Where are the electrons of Bi¹⁰⁺?

The bismuth ion Bi¹⁰⁺ has 73 electrons and a fixed nucleus, with H = Σᵢ(−½∇ᵢ² − 83/rᵢ) + W (continuum, nonrelativistic, atomic units), where W sums 1/rᵢⱼ over 2628 pairs. Let n count the electrons within R of the nucleus. Bound ⟨n⟩ in an exact ground state, of energy E, for R = 0.024, 0.084, 0.23, 0.7 and 1.5 bohr.

Bounds are rounded outwards (lower ones down, upper ones up). The gap and percentages come from the printed numbers.

The Hartree–Fock determinant [Xe] 4f¹⁴ 5d⁵ ⁶S gives E ≤ −20067. So for any number t, a lower bound L on H + tn gives, in the ground state, t⟨n⟩ ≥ L − E ≥ L + 20067. Smearing the 73 electrons to Gaussians of width s lowers their repulsion, and their difference from a screening charge (charges q shaped like exp(−r²/a²)) has a positive Coulomb energy. Dropping that square gives Onsager's inequality W ≥ Σᵢu(rᵢ) − D, with u(r) = maxₛ[Σq erf(r/√(a² + s²))/r − 1/(√(2π)s)] and D = ΣΣqq′/√(π(a² + a′²)). That leaves independent electrons, whose lowest levels we add up. At t = 0, (q, a) = (3.6, 0.025), (14.3, 0.092), (32.2, 0.28), (22.6, 0.7) gives D ≤ 7436.17 (the unrounded sum of self-energies near 207, 887, 1477, 291 and cross terms near 609, 465, 131, 1763, 517, 1089). At a few radii, with one term for each Gaussian and the smeared electron's self-energy last, adding the terms as rounded:

r | best s | u(r) | screened charge 83 − ru
0.01 | 0.013 | 138 + 173 + 130 + 36 − 31 = 446 | 78.5
0.03 | 0.018 | 100 + 166 + 129 + 36 − 22 = 409 | 70.7
0.1 | 0.037 | 35.9 + 121.0 + 123.5 + 36.1 − 10.8 = 305.7 | 52.4
0.3 | 0.087 | 12.0 + 47.6 + 91.5 + 34.1 − 4.6 = 180.6 | 28.8
1 | 0.32 | 3.60 + 14.30 + 32.17 + 21.11 − 1.25 = 69.93 | 13.1
3 | 1.2 | 1.20 + 4.76 + 10.73 + 7.52 − 0.33 = 23.88 | 11.4

Lower bounds on the filled levels of −½∇² − 83/r + u are 1s² −3012.82, 2s² −519.83, 2p⁶ −502.93, 3s² −131.44, 3p⁶ −122.97, 3d¹⁰ −106.75, 4s² −35.50, 4p⁶ −31.67, 4d¹⁰ −24.45, 4f¹⁴ −14.54, 5s² −11.40, 5p⁶ −9.97, 5d⁵ −7.48, so E ≥ −12980.18 − 7436.17 ≥ −20417. That gap, 350 or 1.7% of the upper bound's size, gets divided by t, so t can't be small, while a large t distorts the atom.

The term tn is a barrier of radius R for t > 0, which bounds the count from below, and a well for t < 0, which bounds it from above. The screening is refitted each time. The table has the best t tried from a round series, and, if that gives information, a smaller and a larger one.

R | t | L | count
0.024 | 700 | −19096 | ≥ 1.3
0.024 | 1500 | −17751 | ≥ 1.5
0.024 | 3000 | −15811 | ≥ 1.4
0.024 | −700 | −21881 | ≤ 2.6
0.024 | −1500 | −23765 | ≤ 2.5
0.024 | −3000 | −28179 | ≤ 2.8
0.084 | 150 | −18978 | ≥ 7.2
0.084 | 300 | −17693 | ≥ 7.9
0.084 | 700 | −15258 | ≥ 6.8
0.084 | −150 | −22023 | ≤ 13.1
0.084 | −300 | −23835 | ≤ 12.6
0.084 | −700 | −29807 | ≤ 14.0
0.23 | 50 | −19049 | ≥ 20.3
0.23 | 100 | −17811 | ≥ 22.5
0.23 | 200 | −15970 | ≥ 20.4
0.23 | −50 | −21931 | ≤ 37.3
0.23 | −100 | −23660 | ≤ 36.0
0.23 | −200 | −27740 | ≤ 38.4
0.7 | 20 | −19270 | ≥ 39.8
0.7 | 50 | −17906 | ≥ 43.2
0.7 | 100 | −16344 | ≥ 37.2
0.7 | −70 | −25175 | ≤ 72.98
0.7 | −150 | −30951 | ≤ 72.6
0.7 | −300 | −41860 | ≤ 72.7
1.5 | 15 | −19418 | ≥ 43.2
1.5 | 30 | −18557 | ≥ 50.3
1.5 | 70 | −16772 | ≥ 47.0
1.5 | −700 | −71509 | ≤ 73.5 (no information)

For the barrier of height 1500 and radius 0.024, (q, a) = (3.4, 0.029), (14.8, 0.096), (33.3, 0.29), (21.2, 0.73) gives D ≤ 7271.67 and, per electron, the lower bounds 1s² −2007.59, 2p⁶ −462.29, 2s² −437.49, 3s² −114.35, 3p⁶ −113.43, 3d¹⁰ −108.85, 4s² −31.36, 4p⁶ −29.42, 4d¹⁰ −25.06, 4f¹⁴ −15.08, 5s² −10.46, 5p⁶ −9.53, 5d⁵ −7.68, so H + tn ≥ −10479.14 − 7271.67 ≥ −17751. Hence ⟨n⟩ ≥ (−17751 + 20067)/1500 ≥ 1.5.

For the well of depth 1500 and radius 0.024, (q, a) = (4.5, 0.024), (13.9, 0.091), (31.8, 0.28), (22.5, 0.69) gives D ≤ 7692.52 and, per electron, the lower bounds 1s² −4183.54, 2p⁶ −590.45, 2s² −570.79, 3p⁶ −142.06, 3s² −141.42, 3d¹⁰ −103.75, 4s² −37.79, 4p⁶ −36.17, 4d¹⁰ −23.57, 4f¹⁴ −13.82, 5s² −11.90, 5p⁶ −10.94, 5d⁵ −7.28, so H + tn ≥ −16071.68 − 7692.52 ≥ −23765. Hence ⟨n⟩ ≤ (−23765 + 20067)/(−1500) ≤ 2.5.

Taking the best rows, and that the count lies between 0 and 73:

R | subshells with ⟨r⟩ < R | determinant's count | certified count | enclosed charge 83 − ⟨n⟩
0.024 | 1s | 2.0 | 1.5 to 2.5 | 80.5 to 81.5
0.084 | 1s 2s 2p | 10.0 | 7.9 to 12.6 | 70.4 to 75.1
0.23 | 1s 2s 2p 3s 3p 3d | 28.2 | 22.5 to 36.0 | 47.0 to 60.5
0.7 | 1s 2s 2p 3s 3p 3d 4s 4p 4d 4f | 60.0 | 43.2 to 72.6 | 10.4 to 39.8
1.5 | 1s 2s 2p 3s 3p 3d 4s 4p 4d 4f 5s 5p 5d | 72.1 | 50.3 to 73.0 | 10.0 to 32.7

The intervals span 50%, 47%, 48%, 49% and 31% of the determinant's counts. On average at most 22.7 electrons lie beyond 1.5 bohr.